A Landau-level droplet of nine spin-polarized fermions at L = 61 with dipolar repulsion: bounds from smaller clusters

Nine spin-polarized fermions in the plane are restricted to one Landau level, with orbitals of angular momentum 0, 1, 2, … and total angular momentum L = 61, which leaves 1,291 states. A pair of relative angular momentum m (odd) has the energy V_m = 2(2m − 3)!!/(2m)!!, which is 1/r³ in the lowest level, scaled. Bound the least interaction energy E.

Bounds are rounded outwards (lower ones down, upper ones up), the certificate's constant down, and the first term of each S(x) up. Gaps come from the printed numbers.

The energy is Σ V_m n_m, where n_m ≥ 0 is the mean number of pairs with that m, so conditions on the n_m bound it from below. The m of the 36 pairs sum to 9/2 times the part of L that isn't in the centre of mass, so Σ m n_m ≤ 9·61/2 = 274.5, a mean m ≤ 61/8. The optimum, on the convex hull of V_m, is n₇ = 24.75 and n₉ = 11.25, with V₇ = 33/1024 and V₉ = 715/32768, so E ≥ 24.75·(33/1024) + 11.25·(715/32768) → 1.04.

The guiding-centre structure factor at wave number √x is a mean square. Averaged over directions, that says S(x) = 4.5 exp(x/2) + Σ n_m L_m(x) ≥ 0, with Laguerre's L_m. With the first term rounded up, that optimum has S(0.5) ≈ 5.78 + 24.75·(−0.518) + 11.25·(−0.453) ≈ −12.1. Imposing it at 19 points up to x = 5 gives 3.14, at n₁ ≈ 0.619, n₃ ≈ 18.09, n₉ ≈ 4.07, n₁₁ ≈ 9.21, n₁₉ ≈ 1.26 and n₂₁ ≈ 2.75 (rounded afterwards). The rounded certificate is V_m ≥ 0.7087 − 0.04832 m + 0.572 L_m(0.5) + 0.4846 L_m(0.6) + 0.042 L_m(1.2) + 0.2639 L_m(1.5) for m = 1, 3, …, 61, so E ≥ 36·0.7087 − 0.04832·274.5 − 0.572·5.78 − 0.4846·6.08 − 0.042·8.2 − 0.2639·9.53 ≥ 3.13. The unrounded certificate, which isn't printed, proves the stronger 3.14.

Clusters give another bound. Let e_k(M) be the least energy of k particles with angular momentum M. Any k of the nine have the same energy per pair as the whole, and a mean internal M ≤ 61(k − 1)/8, so the lower convex hull of e_k over all M ≤ 61 bounds that energy. Only M near the mean are listed, but the hull also takes in the others, bounded by diagonalization or by the hull for k − 1.
k = 3, mean M ≤ 61/4: for M = 11 to 20, e₃ ≥ 0.2473, 0.1508, 0.1508, 0.1508, 0.1009, 0.1009, 0.1009, 0.0739, 0.0739, 0.0739. The hull rests on M = 15 and 18, so E ≥ (36/3)·[(11/12)·0.1009 + (1/12)·0.0739] ≥ 1.18.
k = 4, mean M ≤ 183/8: for M = 18 to 27, e₄ ≥ 0.4062, 0.4062, 0.3938, 0.3708, 0.2854, 0.2854, 0.2782, 0.2782, 0.2098, 0.2098. The hull rests on M = 22 and 26, so E ≥ (36/6)·[(25/32)·0.2854 + (7/32)·0.2098] ≥ 1.61.
k = 5, mean M ≤ 61/2: for M = 26 to 35, e₅ ≥ 1.074, 1.0551, 1.0537, 1.0416, 0.5777, 0.5777, 0.5645, 0.5443, 0.4983, 0.4527. The hull rests on M = 30 and 35, so E ≥ (36/10)·[(9/10)·0.5777 + (1/10)·0.4527] ≥ 2.03.

From above, the best single configuration, in the orbitals 0, 4, 5, 6, 7, 8, 9, 10, 12, has n₁, n₃, …, n₁₅ ≈ 6.01, 6.59, 5.19, 3.60, 3.23, 3.23, 3.01, 2.39 and, from all its unrounded n_m, E ≤ 7.44. Diagonalization gives 4.66, 8.30, 5.89, 3.96, 2.95, 2.50, 2.13, 1.77 and E ≤ 6.33, with one unit of L in the centre of mass.
bound | largest matrix | E ≥ | gap/6.33 | time
pairs | 1 | 1.04 | 84% | –
pairs and S(x) | 1 | 3.14 | 50% | 60 ms
k = 3 | 33 | 1.18 | 81% | 10 ms
k = 4 | 185 | 1.61 | 75% | 50 ms
k = 5 | 1342 | 2.03 | 68% | 2 s

For L = 58 to 63, the best of these methods, rerun at each L (reaching k = 6, 6, 5, 5, 5 and 5, with clusters capped at 1,600 states), put E in [3.80, 6.80], [3.58, 6.71], [3.35, 6.33], [3.14, 6.33], [2.92, 6.25], [2.73, 5.87].